Certified bond orders and spin correlations of [4]radialene in the Hubbard model

The molecule is C₈H₈, with the SMILES C=C1C(=C)C(=C)C1=C. Its eight carbons, numbered in that order, have one π orbital each, and the eight bonds are 1–2–3–4, 5–6, 7–8, 2–7, 3–5 and 5–7. The Hamiltonian is H = −t Σ hᵢⱼ + U Σ nᵢ↑nᵢ↓, where hᵢⱼ = Σσ (c†ᵢσ cⱼσ + h.c.) hops along a bond. Here t = 1 and U = 1.5, so energies are in units of t.

Consider the lowest state of this finite lattice model with eight π electrons and total spin S = Sᶻ = 0, or the equal mixture if there are several. We bound its expectation values of eight local operators X, such as h₁₂, n₁↑n₁↓ and S₁·S₂. A bond's order is ⟨hᵢⱼ⟩/2.

Bounds are rounded outwards (lower ones down, upper ones up). Ratios and percentages come from the printed numbers.

The Hückel levels are ±2.414, ±1 (twice) and ±0.414, so eight free electrons close a shell below a gap of 0.828. Atom by atom, the frontier orbitals are (0.46, 0.19, −0.19, −0.46, 0.19, 0.46, −0.19, −0.46) at −0.414 and (0.46, −0.19, −0.19, 0.46, −0.19, 0.46, −0.19, 0.46) at 0.414. A Lanczos vector of spin 0 over 4900 determinants shows that the lowest singlet has ⟨H⟩ ≤ −7.0840, against −6.6568 for the best determinant found, a correlation energy of 0.4272. So that singlet's ⟨X⟩ lies between the least and greatest values over all moments that obey its ceiling on ⟨H⟩, make ⟨A†B⟩ a positive semidefinite matrix, and have ⟨A†Z⟩ = 0 for Z = Σnᵢ − 8 and the total Sᶻ and S⁺. They are also invariant under spin rotations, particle–hole conjugation and the eight permutations of the atoms that preserve H. A and B run over 1, cᵢσ, nᵢ, nᵢ↑nᵢ↓, cᵢ↑cᵢ↓ and the spins Sᵢ and the families below, together with adjoints, spin-rotated images and i ↔ j.

level | added | moments | ⟨H⟩ ≥ | room under the ceiling | room/correlation energy | seconds for all X
1 | nᵢ↓cᵢ↑ on the 8 atoms | 42 | −7.2759 | 0.1919 | 45% | 1.7
2 | Sᶻᵢcⱼ↑ + S⁻ᵢcⱼ↓ on the 8 bonds; Sᶻᵢcₖ↑ + S⁻ᵢcₖ↓ on the 10 pairs i, k two bonds apart | 109 | −7.1238 | 0.0398 | 9.3% | 3.1
3 | c†ⱼ↓cᵢ↑cᵢ↓ on the 8 bonds; nᵢcⱼ↑ on the 8 bonds; c†ᵢσ cⱼσ′ and cᵢσ cⱼσ′ on the 8 bonds; the spin-½ parts of c†cc, one factor per atom, on the 12 connected triples | 416 | −7.0913 | 0.0073 | 1.7% | 32
4 | stationarity conditions, ⟨[H, A†B]⟩ = 0, true of any eigenstate, for A and B of the form cᵢ↑ or nᵢ↓cᵢ↑ | 416 | −7.0905 | 0.0065 | 1.5% | 29

Each end of each interval on ⟨X⟩ has its own verified certificate.

X | free electrons | level 1 | level 2 | level 3 | level 4 | symmetry-averaged trial state
h₁₂ | 1.707 | [1.27, 1.77] | [1.47, 1.70] | [1.5657, 1.6569] | [1.6002, 1.6311] | 1.6211
h₂₃ | 0.707 | [0.52, 0.90] | [0.615, 0.797] | [0.6557, 0.7330] | [0.6831, 0.7025] | 0.6896
h₁₂ − h₂₃ | 1.000 | [0.40, 1.22] | [0.69, 1.08] | [0.8368, 0.9970] | [0.8980, 0.9478] | 0.9315
n₁↑n₁↓ | 0.250 | [0.078, 0.199] | [0.131, 0.186] | [0.1516, 0.1750] | [0.1603, 0.1682] | 0.1654
n₂↑n₂↓ | 0.250 | [0.130, 0.233] | [0.171, 0.214] | [0.1846, 0.2025] | [0.1922, 0.1959] | 0.1943
S₁·S₂ | −0.273 | [−0.59, 0.59] | [−0.415, −0.315] | [−0.3916, −0.3506] | [−0.3760, −0.3668] | −0.3724
S₁·S₃ | 0.000 | [−0.59, 0.59] | [−0.012, 0.063] | [0.0129, 0.0397] | [0.0139, 0.0359] | 0.0253
S₂·S₃ | −0.047 | [−0.56, 0.56] | [−0.103, −0.031] | [−0.0789, −0.0506] | [−0.0730, −0.0534] | −0.0623

Level 1 proves that bond 1–2 has a higher order than 2–3, that the interaction lowers ⟨n₁↑n₁↓⟩ and that the interaction lowers ⟨n₂↑n₂↓⟩. Level 2 proves that the interaction lowers ⟨S₁·S₂⟩. Level 3 proves that the spins on atoms 1 and 3 are ferromagnetically correlated. Subtracting level 4's intervals of h₁₂ and h₂₃ would give [0.8977, 0.9480], about the same as bounding the difference itself. Stationarity narrows the intervals by 18% for S₁·S₃ up to 79% for n₂↑n₂↓.

A worse trial state raises the ceiling. At level 3 the interval for h₂₃ then grows like this:

ceiling raised by | room | interval | width/√room
0 | 0.0073 | [0.6557, 0.7330] | 0.90
0.007 | 0.0143 | [0.6392, 0.7478] | 0.91
0.02 | 0.0273 | [0.6169, 0.7669] | 0.91
0.1 | 0.1073 | [0.5343, 0.8301] | 0.90

From the first row to the third, the width goes as the room to the power 0.50, near the ½ expected if the least energy at fixed ⟨X⟩ is quadratic in ⟨X⟩.